The best order of 8 unequal ions in a linear harmonic trap

8 classical particles move on the x axis: 4 of kind A (charge q = 1, trap energy 1.5x²), 3 of kind B (charge q = 1, trap energy 2x²) and 1 of kind C (charge q = 4, trap energy 2x²). A pair at distance r adds qq′/r. Find the order in the ground state, and enclose its energy E₀.

Bounds, including the cost of other orders, are rounded outwards (lower ones down, upper ones up), and the closest rival's energy down and its slack up. Percentages come from the printed bounds.

Clusters first. Write each trap energy as kx²/2. The k total 28, so Lagrange's identity bounds the trap energy below by Σ_pairs kk′r²/56, and each pair can be minimized alone.
pair | number | energy | best r | minimum
AA | 6 | (9/56)r² + 1/r | 1.46 | 1.0275
AB | 12 | (3/14)r² + 1/r | 1.326 | 1.1309
AC | 4 | (3/14)r² + 4/r | 2.105 | 2.8497
BB | 3 | (2/7)r² + 1/r | 1.205 | 1.2447
BC | 3 | (2/7)r² + 4/r | 1.913 | 3.1365
So E₀ ≥ 44.27. The sum of a triple's three such pair energies has the minimum (certified as below) AAA 3.439 (×4), ABA 3.562 (×18), AAC 7.176 (×6), ABB 3.852 (×12), ABC 7.430 (×12), BBB 4.166 (×1), BBC 7.957 (×3). Each pair lies in 6 triples, and dividing the total by 6 gives E₀ ≥ 47.39. The 70 clusters of 4, divided by 15, give 49.97. The 56 clusters of 5, divided by 20, give 52.15.

In a fixed order each pair energy is convex in x′ − x, so it lies above its tangent at trial positions, a constant force qq′/r². The particles then decouple. With G the net force on one from the others, minimizing kx²/2 − Gx gives E ≥ E_trial − Σ (kx − G)²/(2k) for that whole order. Take AAABBBAC at −1.84, −1.28, −0.81, −0.37, 0.06, 0.49, 0.98, 2.03. For each later particle, a row gives the distance, the pair energy and the force on that particle.
A₁ | 0.56, 1.78571, 3.189 | 1.03, 0.97087, 0.943 | 1.47, 0.68027, 0.463 | 1.9, 0.52632, 0.277 | 2.33, 0.42918, 0.184 | 2.82, 0.35461, 0.126 | 3.87, 1.03359, 0.267
A₂ | 0.47, 2.12766, 4.527 | 0.91, 1.0989, 1.208 | 1.34, 0.74627, 0.557 | 1.77, 0.56497, 0.319 | 2.26, 0.44248, 0.196 | 3.31, 1.20846, 0.365
A₃ | 0.44, 2.27273, 5.165 | 0.87, 1.14943, 1.321 | 1.3, 0.76923, 0.592 | 1.79, 0.55866, 0.312 | 2.84, 1.40845, 0.496
B₄ | 0.43, 2.32558, 5.408 | 0.86, 1.16279, 1.352 | 1.35, 0.74074, 0.549 | 2.4, 1.66667, 0.694
B₅ | 0.43, 2.32558, 5.408 | 0.92, 1.08696, 1.181 | 1.97, 2.03046, 1.031
B₆ | 0.49, 2.04082, 4.165 | 1.54, 2.5974, 1.687
A₇ | 1.05, 3.80952, 3.628
particle | G | kx | slack
A₁ | −5.449 | −5.52 | 0.000840
A₂ | −3.983 | −3.84 | 0.00341
A₃ | −2.416 | −2.43 | 3.27×10⁻⁵
B₄ | −1.167 | −1.48 | 0.0122
B₅ | −0.057 | 0.24 | 0.0110
B₆ | 2.003 | 1.96 | 0.000231
A₇ | 2.901 | 2.94 | 0.000254
C₈ | 8.168 | 8.12 | 0.000288
The rows' pair energies sum to 5.78055 + 6.18874 + 6.1585 + 5.89578 + 5.443 + 4.63822 + 3.80952, and the trap adds 18.96375. The minimum for AAABBBAC is therefore in [56.849, 56.879].

trial for AAABBBAC | lower | upper | gap/E₀
equal spacing 0.6 from −2.2, matched to the equilibrium | 24 | 62 | 67%
equilibrium rounded to 0.1 | 53.6 | 57.1 | 6.2%
equilibrium rounded to 0.01 | 56.849 | 56.879 | 0.053%
equilibrium rounded to 0.001 | 56.87634 | 56.87661 | 0.00047%
Measured from the final upper bound, the cluster bounds leave 22%, 17%, 12% and 8.3%.

The closest rival, AABBBAAC, taken at −1.8, −1.23, −0.75, −0.32, 0.1, 0.54, 1.02, 2.07, has the unbalanced forces 0.106, −0.229, 0.032, 0.074, 0.118, −0.049, 0.033, −0.075, so it can't go below its energy less its slack, 57.048 − 0.015 = 57.033. Certifying all 140 orders (up to reflection) at their equilibria, in interval arithmetic, took 0.2 s. The table has the lowest 14 and the highest two.
rank | order | spacings | E, at least
1 | AAABBBAC | 0.56, 0.47, 0.44, 0.42, 0.43, 0.49, 1.05 | 56.87659
2 | AABBBAAC | 0.56, 0.49, 0.43, 0.42, 0.44, 0.48, 1.05 | 57.047
3 | AABABBAC | 0.56, 0.48, 0.43, 0.42, 0.43, 0.49, 1.05 | 57.126
4 | AABBABAC | 0.56, 0.48, 0.43, 0.42, 0.43, 0.49, 1.05 | 57.182
5 | AAABBABC | 0.55, 0.47, 0.44, 0.42, 0.43, 0.46, 1.07 | 57.217
6 | AAAABBBC | 0.55, 0.47, 0.43, 0.42, 0.43, 0.47, 1.08 | 57.243
7 | AAABABBC | 0.55, 0.47, 0.44, 0.42, 0.42, 0.47, 1.08 | 57.324
8 | AABABABC | 0.56, 0.48, 0.42, 0.42, 0.43, 0.46, 1.07 | 57.472
9 | ABABBAAC | 0.58, 0.45, 0.43, 0.42, 0.44, 0.48, 1.04 | 57.503
10 | AABBAABC | 0.56, 0.48, 0.43, 0.42, 0.43, 0.46, 1.07 | 57.532
11 | AABAABBC | 0.56, 0.48, 0.42, 0.42, 0.42, 0.46, 1.08 | 57.583
12 | ABAABBAC | 0.57, 0.44, 0.43, 0.42, 0.43, 0.49, 1.05 | 57.591
13 | ABABABAC | 0.58, 0.45, 0.43, 0.42, 0.43, 0.49, 1.05 | 57.641
14 | ABBABAAC | 0.58, 0.46, 0.42, 0.42, 0.44, 0.48, 1.04 | 57.721
139 | BAACAABB | 0.47, 0.45, 0.71, 0.71, 0.42, 0.42, 0.50 | 68.42
140 | BAAACABB | 0.48, 0.44, 0.43, 0.71, 0.70, 0.43, 0.50 | 68.49
The first equilibrium's energy is at most 56.87660. So 56.87659 ≤ E₀ ≤ 56.87660, and the ground state is AAABBBAC. Any inequivalent order costs at least 0.17 more, about 0.30% of E₀.